Order of two Bloch levels at L in a face-centred cubic lattice with space group Fm3̄m

A particle in the infinite continuum has H = −∇² + V, with

V = 5 C₁ − 4 C₂
C₁ = cos x cos y cos z
C₂ = cos 2x cos 2y cos 2z

Lengths are in units of a/2π and energies of (2πħ/a)²/2m, for a cube of side a. Reciprocal vectors G = (h, j, l) have integer entries that are all even or all odd, and |G|² = h² + j² + l².

At Bloch vector k = (1/2, 1/2, 1/2), sector A is even under (x, y, z) → (z, y, x), and odd under (−y, −x, −z). Sector B is even under (z, y, x) and (−x, −z, −y). Bound their lowest levels, E_A and E_B, and Δ = E_B − E_A. “+ cyclic” adds the two images, under x → y → z → x, of all the terms before it in its sum.

Bounds are rounded outwards (lower ones down, upper ones up), and each term in a sum's upper bound is rounded up. Percentages and bounds on Δ come from the printed numbers.

Term by term, V ≥ v = −(5×1 + 4×1) = −9.

Sector A has symmetrized waves of kinetic energy 0.75, 2.75, 4.75, …, of which seven are needed.

function | kinetic energy t | mean square
f₁ = sin(x/2 + y/2 + z/2) | 0.75 | 1/2
f₂ = sin(3x/2 − y/2 − z/2) + cyclic | 2.75 | 3/2
f₃ = sin(3x/2 + 3y/2 − z/2) + cyclic | 4.75 | 3/2
f₄ = sin(3x/2 + 3y/2 + 3z/2) | 6.75 | 1/2
f₅ = sin(5x/2 − 3y/2 − 3z/2) + cyclic | 10.75 | 3/2
f₆ = sin(5x/2 + 5y/2 − 3z/2) + cyclic | 14.75 | 3/2
f₇ = sin(5x/2 + 5y/2 + 5z/2) | 18.75 | 1/2

C₁f₁ = −(1/8) f₁ + (1/8) f₂ + (1/8) f₃ + (1/8) f₄
C₂f₁ = −(1/8) f₄ + (1/8) f₅ + (1/8) f₆ + (1/8) f₇
Vf₁ = −0.625 f₁ + 0.625 f₂ + 0.625 f₃ + 1.125 f₄ − 0.5 f₅ − 0.5 f₆ − 0.5 f₇

So f₁ has energy θ = 0.75 − 0.625 = 0.125, and squared couplings (after normalization) w₂ = 0.625²×3 = 1.171875, w₃ = 0.625²×3 = 1.171875, w₄ = 1.125² = 1.265625, w₅ = 0.5²×3 = 0.75, w₆ = 0.5²×3 = 0.75 and w₇ = 0.5² = 0.25. W = V − v is nonnegative with mean 8.375 in f₁, so Cauchy–Schwarz gives W ≥ |Wf₁⟩⟨Wf₁|/⟨f₁, Wf₁⟩ (Aronszajn). This rank-one term lifts the lowest level of −∇² + v from −8.25 to at least E, for any E between that and the next level, −6.25, at which Σ w/(t + v − E) ≤ 8.375²/(E + 8.25) − 8.375. At E = −6.3 the left side is 1.171875/0.05 + 1.171875/2.05 + 1.265625/4.05 + 0.75/8.05 + 0.75/12.05 + 0.25/16.05 ≤ 23.438 + 0.572 + 0.313 + 0.094 + 0.063 + 0.016 = 24.496 and the right is at least 27.594, so E_A ≥ −6.3. V averages −1.25 in f₂, so f₁ + u f₂ has energy (0.125 + 3.75 u + 4.5 u²)/(1 + 3 u²), and u = −0.32 gives E_A ≤ −0.46.

Sector B starts at t = 0.75, 2.75, 4.75, …, of which seven are needed.

function | t | mean square
g₁ = cos(x/2 + y/2 + z/2) | 0.75 | 1/2
g₂ = cos(3x/2 − y/2 − z/2) + cyclic | 2.75 | 3/2
g₃ = cos(3x/2 + 3y/2 − z/2) + cyclic | 4.75 | 3/2
g₄ = cos(3x/2 + 3y/2 + 3z/2) | 6.75 | 1/2
g₅ = cos(5x/2 − 3y/2 − 3z/2) + cyclic | 10.75 | 3/2
g₆ = cos(5x/2 + 5y/2 − 3z/2) + cyclic | 14.75 | 3/2
g₇ = cos(5x/2 + 5y/2 + 5z/2) | 18.75 | 1/2

C₁g₁ = (1/8) g₁ + (1/8) g₂ + (1/8) g₃ + (1/8) g₄
C₂g₁ = (1/8) g₄ + (1/8) g₅ + (1/8) g₆ + (1/8) g₇
Vg₁ = 0.625 g₁ + 0.625 g₂ + 0.625 g₃ + 0.125 g₄ − 0.5 g₅ − 0.5 g₆ − 0.5 g₇

Here θ = 0.75 + 0.625 = 1.375, and w₂ = 0.625²×3 = 1.171875, w₃ = 0.625²×3 = 1.171875, w₄ = 0.125² = 0.015625, w₅ = 0.5²×3 = 0.75, w₆ = 0.5²×3 = 0.75 and w₇ = 0.5² = 0.25. Now W has mean 9.625, and E = −6.29 lies between −8.25 and −6.25. The sum is 1.171875/0.04 + 1.171875/2.04 + 0.015625/4.04 + 0.75/8.04 + 0.75/12.04 + 0.25/16.04 ≤ 29.297 + 0.575 + 0.004 + 0.094 + 0.063 + 0.016 = 30.049, against 9.625²/1.96 − 9.625 ≥ 37.64, so E_B ≥ −6.29. V averages 1.25 in g₂, so g₁ + u g₂ has energy (1.375 + 3.75 u + 12 u²)/(1 + 3 u²), and u = −0.21 gives E_B ≤ 0.99.

So far −5.83 ≤ Δ ≤ 7.29, which leaves the order open. Now let P project on a sector's n functions of least kinetic energy, listed above or not. Ritz's upper bound ignores the rest. Schur's lower bound keeps the couplings to them, but lowers V to −9 among them. Aronszajn's lowers W = V + 9 ≥ 0 to WP(PWP)⁻¹PW, and also bounds the second level, which Temple's inequality needs.

sector | n | Ritz (upper) | Schur | Aronszajn | Temple | (upper − best lower)/splitting | time
A | 1 | 0.13 | −6.46 | −6.30 | no bound | 315% | 3 ms
A | 3 | −0.87 | −3.32 | −2.90 | no bound | 99.6% | 3 ms
A | 7 | −1.33 | −1.70 | −1.64 | −2.35 | 15% | 3 ms
A | 16 | −1.501 | −1.526 | −1.524 | −1.656 | 1.1% | 3 ms
A | 39 | −1.51858 | −1.51889 | −1.51889 | −1.52277 | 0.015% | 7 ms
A | 86 | −1.51884477 | −1.51884530 | −1.51884529 | −1.51885850 | 2.6×10⁻⁵% | 15 ms
B | 1 | 1.38 | −6.42 | −6.29 | no bound | 376% | 3 ms
B | 3 | 0.75 | −2.42 | −2.31 | no bound | 150% | 4 ms
B | 7 | 0.62 | 0.39 | 0.40 | −0.03 | 11% | 4 ms
B | 16 | 0.5246 | 0.5167 | 0.5168 | 0.4822 | 0.38% | 3 ms
B | 39 | 0.51933 | 0.51917 | 0.51917 | 0.51757 | 0.0079% | 5 ms
B | 86 | 0.51920044 | 0.51920019 | 0.51920019 | 0.51919513 | 1.2×10⁻⁵% | 14 ms

Hence 2.03804496 ≤ Δ ≤ 2.03804573, and A is lower. Among all the levels at this k (uncertified), E_A is band 1 and E_B is band 2.

First-order perturbation theory gives Δ = 1.25. Second order gives 0.125 − 1.171875/2 − 1.171875/4 − 1.265625/6 − 0.75/10 − 0.75/14 − 0.25/18 ≈ −1.107 for A, which is provably too high, by about 20% of |Δ|. For B it gives 1.375 − 1.171875/2 − 1.171875/4 − 0.015625/6 − 0.75/10 − 0.75/14 − 0.25/18 ≈ 0.351, which is provably too low, by about 8.3% of |Δ|.

Against E_B ≈ 0.5192, at n = 7 the Ritz value, 0.6132, is 0.0940 too high and the Schur bound, 0.3979, is 0.1213 too low. The omitted part of the state has mean kinetic energy 16 and mean potential −1.8 (uncertified), where the bound assumes −9. Giving every omitted function the least of their kinetic energies, 12.75, makes the Schur bound 0.2134, which multiplies its error by 2.5.